The vorticity at which a superconducting disc nucleates in a non-uniform field

The linearized Ginzburg–Landau operator H = (−i∇ − A)² acts on the continuum disc r < 1, with ∂ψ/∂r = −½ψ at r = 1. The field is B = 14 + 4r², so A_φ = 7r + r³. Which angular factor e^(imφ) has the lowest level E, and what is E?

Bounds are rounded outwards (lower ones down, upper ones up). Gaps come from the printed numbers.

The enclosed flux is Φ = 7r² + r⁴ quanta, and sector m has the potential (m − Φ)²/r². Since 0 ≤ Φ ≤ 8, any m < 0 or m > 8 has a higher potential everywhere than the nearer of those two, and can't be lowest. Put x = r² and write the radial function as r^|m| f(x). For f > 0 obeying the boundary conditions, a sector's lowest level lies within the range of Hf/f (Barta). When its numerator and denominator are expanded in x^j(1 − x)^(n − j), with n the larger degree, Hf/f is a weighted mean of the ratios of their coefficients. Numerical solutions suggest separating the sectors at 10.32.

m = 5: Hf = −4x f″ − 24f′ − (70 − 39x − 14x² − x³)f, with f′(1) = −(11/4)f(1).
  f = 718 − 2400x + 3936x² − 4145x³ + 3099x⁴ − 1696x⁵ + 662x⁶ − 166x⁷ + 20x⁸, f′ = −2400 + 7872x − 12435x² + 12396x³ − 8480x⁴ + 3972x⁵ − 1162x⁶ + 160x⁷,
  Hf/f = (7340 − 24414x + 38852x² − 35484x³ + 13319x⁴ + 10719x⁵ − 17467x⁶ + 8473x⁷ − 302x⁸ − 882x⁹ + 114x¹⁰ + 20x¹¹)/(718 − 2400x + 3936x² − 4145x³ + 3099x⁴ − 1696x⁵ + 662x⁶ − 166x⁷ + 20x⁸).
The ratios are 7340/718 ≈ 10.22, 56326/5498 ≈ 10.24, 198412/19426 ≈ 10.21, 426654/41749 ≈ 10.22, 620639/60575 ≈ 10.25, 638108/62277 ≈ 10.25, 473546/46297 ≈ 10.23, 254820/24895 ≈ 10.24, 97349/9495 ≈ 10.25, 25054/2449 ≈ 10.23, 3944/385 ≈ 10.24, 288/28 ≈ 10.29, all below 10.32.

m = 0: Hf = −4x f″ − 4f′ + (49x + 14x² + x³)f, with f′(1) = −(1/4)f(1).
  f = 58 − 158x + 177x² − 95x³ + 22x⁴, f′ = −158 + 354x − 285x² + 88x³,
  Hf/f = (632 + 10x − 3510x² + 5111x³ − 2335x⁴ − 75x⁵ + 213x⁶ + 22x⁷)/(58 − 158x + 177x² − 95x³ + 22x⁴).
The ratios are 632/58 ≈ 10.90, 4434/248 ≈ 17.88, 9822/447 ≈ 21.97, 9831/450 ≈ 21.85, 5329/282 ≈ 18.90, 1908/114 ≈ 16.74, 436/29 ≈ 15.03, 68/4 ≈ 17.00, all above 10.32.

m = 1: Hf = −4x f″ − 8f′ − (14 − 47x − 14x² − x³)f, with f′(1) = −(3/4)f(1).
  f = 71 − 223x + 311x² − 233x³ + 93x⁴ − 15x⁵, f′ = −223 + 622x − 699x² + 372x³ − 75x⁴,
  Hf/f = (790 − 1005x − 2657x² + 7388x³ − 6322x⁴ + 1630x⁵ + 364x⁶ − 117x⁷ − 15x⁸)/(71 − 223x + 311x² − 233x³ + 93x⁴ − 15x⁵).
The ratios are 790/71 ≈ 11.13, 5315/345 ≈ 15.41, 12428/738 ≈ 16.84, 14581/926 ≈ 15.75, 10888/758 ≈ 14.36, 6147/418 ≈ 14.71, 2362/153 ≈ 15.44, 496/35 ≈ 14.17, 56/4 ≈ 14.00, all above 10.32.

m = 2: Hf = −4x f″ − 12f′ − (28 − 45x − 14x² − x³)f, with f′(1) = −(5/4)f(1).
  f = 74 − 239x + 352x² − 285x³ + 125x⁴ − 23x⁵, f′ = −239 + 704x − 855x² + 500x³ − 115x⁴,
  Hf/f = (796 − 1242x − 2475x² + 8548x³ − 8416x⁴ + 2631x⁵ + 430x⁶ − 197x⁷ − 23x⁸)/(74 − 239x + 352x² − 285x³ + 125x⁴ − 23x⁵).
The ratios are 796/74 ≈ 10.76, 5126/353 ≈ 14.52, 11119/751 ≈ 14.81, 12192/952 ≈ 12.81, 9449/795 ≈ 11.89, 6053/446 ≈ 13.57, 2388/164 ≈ 14.56, 456/37 ≈ 12.32, 52/4 ≈ 13.00, all above 10.32.

m = 3: Hf = −4x f″ − 16f′ − (42 − 43x − 14x² − x³)f, with f′(1) = −(7/4)f(1).
  f = 78 − 258x + 411x² − 394x³ + 237x⁴ − 83x⁵ + 13x⁶, f′ = −258 + 822x − 1182x² + 948x³ − 415x⁴ + 78x⁵,
  Hf/f = (852 − 2250x + 1104x² + 4143x³ − 8120x⁴ + 5764x⁵ − 1191x⁶ − 366x⁷ + 99x⁸ + 13x⁹)/(78 − 258x + 411x² − 394x³ + 237x⁴ − 83x⁵ + 13x⁶).
The ratios are 852/78 ≈ 10.92, 5418/444 ≈ 12.20, 13776/1155 ≈ 11.93, 20439/1811 ≈ 11.29, 21274/1884 ≈ 11.29, 15801/1345 ≈ 11.75, 7733/660 ≈ 11.72, 2446/216 ≈ 11.32, 504/43 ≈ 11.72, 48/4 ≈ 12.00, all above 10.32.

m = 4: Hf = −4x f″ − 20f′ − (56 − 41x − 14x² − x³)f, with f′(1) = −(9/4)f(1).
  f = 261 − 866x + 1420x² − 1497x³ + 1121x⁴ − 613x⁵ + 238x⁶ − 59x⁷ + 7x⁸, f′ = −866 + 2840x − 4491x² + 4484x³ − 3065x⁴ + 1428x⁵ − 413x⁶ + 56x⁷,
  Hf/f = (2704 − 8963x + 14376x² − 13299x³ + 5201x⁴ + 3631x⁵ − 6092x⁶ + 2913x⁷ − 92x⁸ − 301x⁹ + 39x¹⁰ + 7x¹¹)/(261 − 866x + 1420x² − 1497x³ + 1121x⁴ − 613x⁵ + 238x⁶ − 59x⁷ + 7x⁸).
The ratios are 2704/261 ≈ 10.360, 20781/2005 ≈ 10.365, 73466/7115 ≈ 10.326, 158910/15378 ≈ 10.334, 233105/22475 ≈ 10.372, 242268/23320 ≈ 10.389, 182119/17539 ≈ 10.384, 99489/9571 ≈ 10.395, 38735/3719 ≈ 10.415, 10216/982 ≈ 10.403, 1652/159 ≈ 10.390, 124/12 ≈ 10.333, all above 10.32.

m = 6: Hf = −4x f″ − 28f′ − (84 − 37x − 14x² − x³)f, with f′(1) = −(13/4)f(1).
  f = 125 − 425x + 690x² − 680x³ + 423x⁴ − 154x⁵ + 25x⁶, f′ = −425 + 1380x − 2040x² + 1692x³ − 770x⁴ + 150x⁵,
  Hf/f = (1400 − 3835x + 1505x² + 9145x³ − 17577x⁴ + 12557x⁵ − 2556x⁶ − 808x⁷ + 196x⁸ + 25x⁹)/(125 − 425x + 690x² − 680x³ + 423x⁴ − 154x⁵ + 25x⁶).
The ratios are 1400/125 ≈ 11.20, 8765/700 ≈ 12.52, 21225/1790 ≈ 11.86, 29900/2750 ≈ 10.87, 30538/2783 ≈ 10.97, 22472/1911 ≈ 11.76, 10317/889 ≈ 11.61, 2896/271 ≈ 10.69, 580/49 ≈ 11.84, 52/4 ≈ 13.00, all above 10.32.

m = 7: Hf = −4x f″ − 32f′ − (98 − 35x − 14x² − x³)f, with f′(1) = −(15/4)f(1).
  f = 158 − 547x + 888x² − 861x³ + 519x⁴ − 181x⁵ + 28x⁶, f′ = −547 + 1776x − 2583x² + 2076x³ − 905x⁴ + 168x⁵,
  Hf/f = (2020 − 4800x − 637x² + 16614x³ − 25672x⁴ + 16001x⁵ − 2674x⁶ − 1035x⁷ + 211x⁸ + 28x⁹)/(158 − 547x + 888x² − 861x³ + 519x⁴ − 181x⁵ + 28x⁶).
The ratios are 2020/158 ≈ 12.78, 13380/875 ≈ 15.29, 33683/2200 ≈ 15.31, 47435/3311 ≈ 14.33, 46355/3277 ≈ 14.15, 33076/2197 ≈ 15.06, 15475/994 ≈ 15.57, 4382/293 ≈ 14.96, 768/51 ≈ 15.06, 56/4 ≈ 14.00, all above 10.32.

m = 8: Hf = −4x f″ − 36f′ − (112 − 33x − 14x² − x³)f, with f′(1) = −(17/4)f(1).
  f = 193 − 662x + 1008x² − 840x³ + 376x⁴ − 71x⁵, f′ = −662 + 2016x − 2520x² + 1504x³ − 355x⁴,
  Hf/f = (2216 − 127x − 21160x² + 46077x³ − 37922x⁴ + 9608x⁵ + 2081x⁶ − 618x⁷ − 71x⁸)/(193 − 662x + 1008x² − 840x³ + 376x⁴ − 71x⁵).
The ratios are 2216/193 ≈ 11.48, 17601/882 ≈ 19.96, 39999/1778 ≈ 22.50, 40546/2114 ≈ 19.18, 25738/1636 ≈ 15.73, 15141/831 ≈ 18.22, 6124/265 ≈ 23.11, 944/49 ≈ 19.27, 84/4 ≈ 21.00, all above 10.32.

So the ground state has m = 5. Polynomials fitted to flatten Hf/f about the numerical energies, checked exactly, for it and for m = 4, which lies about 0.134 higher:
degree | E ≥ | E ≤ | m = 4 level ≥ | ≤ | E's gap/splitting | seconds
3 | −11 | 20 | −8 | 18 | 230 | 0.009
4 | 5.7 | 13.5 | 6.5 | 13.0 | 58 | 0.02
6 | 10.15 | 10.33 | 10.29 | 10.46 | 1.3 | 0.02
8 | 10.2426 | 10.2441 | 10.3768 | 10.3781 | 0.011 | 0.02
11 | 10.243315488 | 10.243315501 | 10.377435275 | 10.377435295 | 9.7e-8 | 0.04

The candidate sectors' lowest levels are about 14.430 (m = 0), 14.321 (m = 1), 13.259 (m = 2), 11.630 (m = 3), 10.377 (m = 4), 10.243 (m = 5), 11.645 (m = 6), 14.804 (m = 7) and 19.842 (m = 8). The commutator bound H ≥ B would claim 14, which is false here: it omits a boundary term.

The lowest sector as B is scaled:
factor | m | lower | upper
0.3 | 0 | 3.1441 | 3.1442
0.55 | 2 | 5.5129 | 5.5130
0.85 | 4 | 8.6662 | 8.6663
1 | 5 | 10.2433 | 10.2434
1.1 | 5 | 11.2072 | 11.2073